6 + 4 unequal charges on the sphere S² with the Riesz repulsion 1/r²

10 classical particles lie on the unit sphere in ℝ³: 6 of kind A with charge q = 1 and 4 of kind B with charge q = 3. A pair at chord distance r has the energy qq′ times 1/r². Enclose the lowest total energy E₀.

Bounds are rounded outwards (lower ones down, upper ones up) after allowing for numerical error, which can move even a round value. Unless stated otherwise, gaps come from the printed bounds, and shares of the gap are rounded so that they add up.

With t = x·y = 1 − r²/2, two unit charges have f(t) = 1/(2 − 2t). The zonal polynomials of S² are P₁ = t, P₂ = (3t² − 1)/2, P₃ = (5t³ − 3t)/2, P₄ = (35t⁴ − 30t² + 3)/8, … By the addition theorem, Σ_ij z_i z_j P_k(t_ij) ≥ 0 for any weights z.

First take z = q. Then any h = Σ c_k P_k ≤ f with c₁, c₂, … ≥ 0 gives E₀ ≥ [324c₀ − 42h(1)]/2, as Σq = 18 and Σq² = 42. That is the Delsarte–Yudin problem for M = 54/7 ≈ 7.714 equal particles. If their low multipoles vanished, a particle's partners would have Σ t^j = M⟨t^j⟩ − 1, with the uniform average ⟨t^j⟩, that is −1, 1.5714, −1, 0.5429, … The best h of degree m touches f at the nodes t of their Gauss or Radau rule, with weights w, and proves 21 Σ w f. The table uses the unrounded t and w.
m | t (w) | f(t) | lower bound
1 | −0.149 (6.71) | 0.4352 | 61.3
2 | −1 (1.52), 1/10 (5.19) | 0.2500, 0.5556 | 68.58
3 | −0.745 (2.51), 0.207 (4.21) | 0.2865, 0.6301 | 70.74

A single h touches f at the same t for all pairs, whatever their charges. Instead give pairs of the kinds a and b their own h_ab = c_ab + Σ G_k[a, b] P_k ≤ f. If the matrices G_k are positive semidefinite, each multipole term T_k = ½ Σ_ij q_i q_j G_k[a_i, a_j] P_k(t_ij) is nonnegative, and E is a constant plus Σ_pairs qq′(f − h_ab) + Σ T_k. A certificate of degree 4, checked in interval arithmetic, is
h_AA = 0.80329 + 1.0493 P₁ + 0.8023 P₂ + 0.4465 P₃ + 0.1402 P₄
h_AB = 0.7122 + 0.7896 P₁ + 0.4664 P₂ + 0.1728 P₃ + 0.02 P₄
h_BB = 0.6344 + 0.5942 P₁ + 0.2712 P₂ + 0.0669 P₃ + 0.0029 P₄
The G_k pass an exact positivity test, with determinants 2.6×10⁻⁵, 5.5×10⁻⁵, 1.1×10⁻⁵, 6.6×10⁻⁶. The constant is qq′c_ab for each pair, less ½q² Σ_k G_k[a, a] for each particle:
E₀ ≥ 15 × 0.80329 + 72 × 0.7122 + 54 × 0.6344 − 3 × 2.4383 − 18 × 0.9352 = 73.43685.

Semidefinite programs give the best certificates. The middle columns are the dual optimum's nearest shell with at least 0.05 partners, as t (partners), and are uncertified.
degree | A around A | A around B | B around B | lower bound | seconds
1 | 0.009 (5) | −0.109 (6) | −0.242 (3) | 61.7 | 0.08
2 | 0.331 (3.01) | 0.159 (5.18) | −0.058 (2.12) | 69.64 | 0.1
4 | 0.568 (1.79) | 0.313 (4.03) | −0.035 (1.88) | 73.440 | 0.2
5 | 0.555 (1.74) | 0.325 (3.92) | 0.007 (1.7) | 73.593 | 0.2
9 | 0.544 (1.67) | 0.328 (4.01) | 0.039 (1.44) | 73.632 | 0.5
16 | 0.543 (1.68) | 0.328 (4) | 0.039 (1.44) | 73.633 | 0.9

The best of 800 numerical descents (point group Cs) has its nearest pairs in these ranges (up to four in a row).
pairs | t (partners) | energy of all such pairs
A around A | 0.62 to 0.56 (1.67), 0.39 (0.67), −0.18 to −0.23 (1), −0.48 to −0.5 (1) | 10.7023
A around B | 0.37 to 0.33 (2.75), 0.22 (0.5), −0.3 (0.5), −0.49 (0.25) | 39.3583
B around B | 0.08 to −0.01 (2), −0.73 (1) | 23.8305
So 73.633 ≤ E₀ ≤ 73.892. Relative to the upper bound, the gap is 4.3% with a single h of degree 3, and with matrices 16% at degree 1, 5.8% at 2, 0.61% at 4, 0.40% at 5, 0.35% at 9 and 0.35% at 16.

From unrounded values, the last gap comes from f − h on AA pairs (25%), T₁ (22%), f − h on AB pairs (16%), T₄ (8%) and other terms, each no larger (29% in all). In the degree-16 certificate, the top eigenvectors of G₁, G₂, …, times the charges, weight a B 2.2, 1.69, 1.06, 0.27, −0.8 times as much as an A, against the charge ratio 3.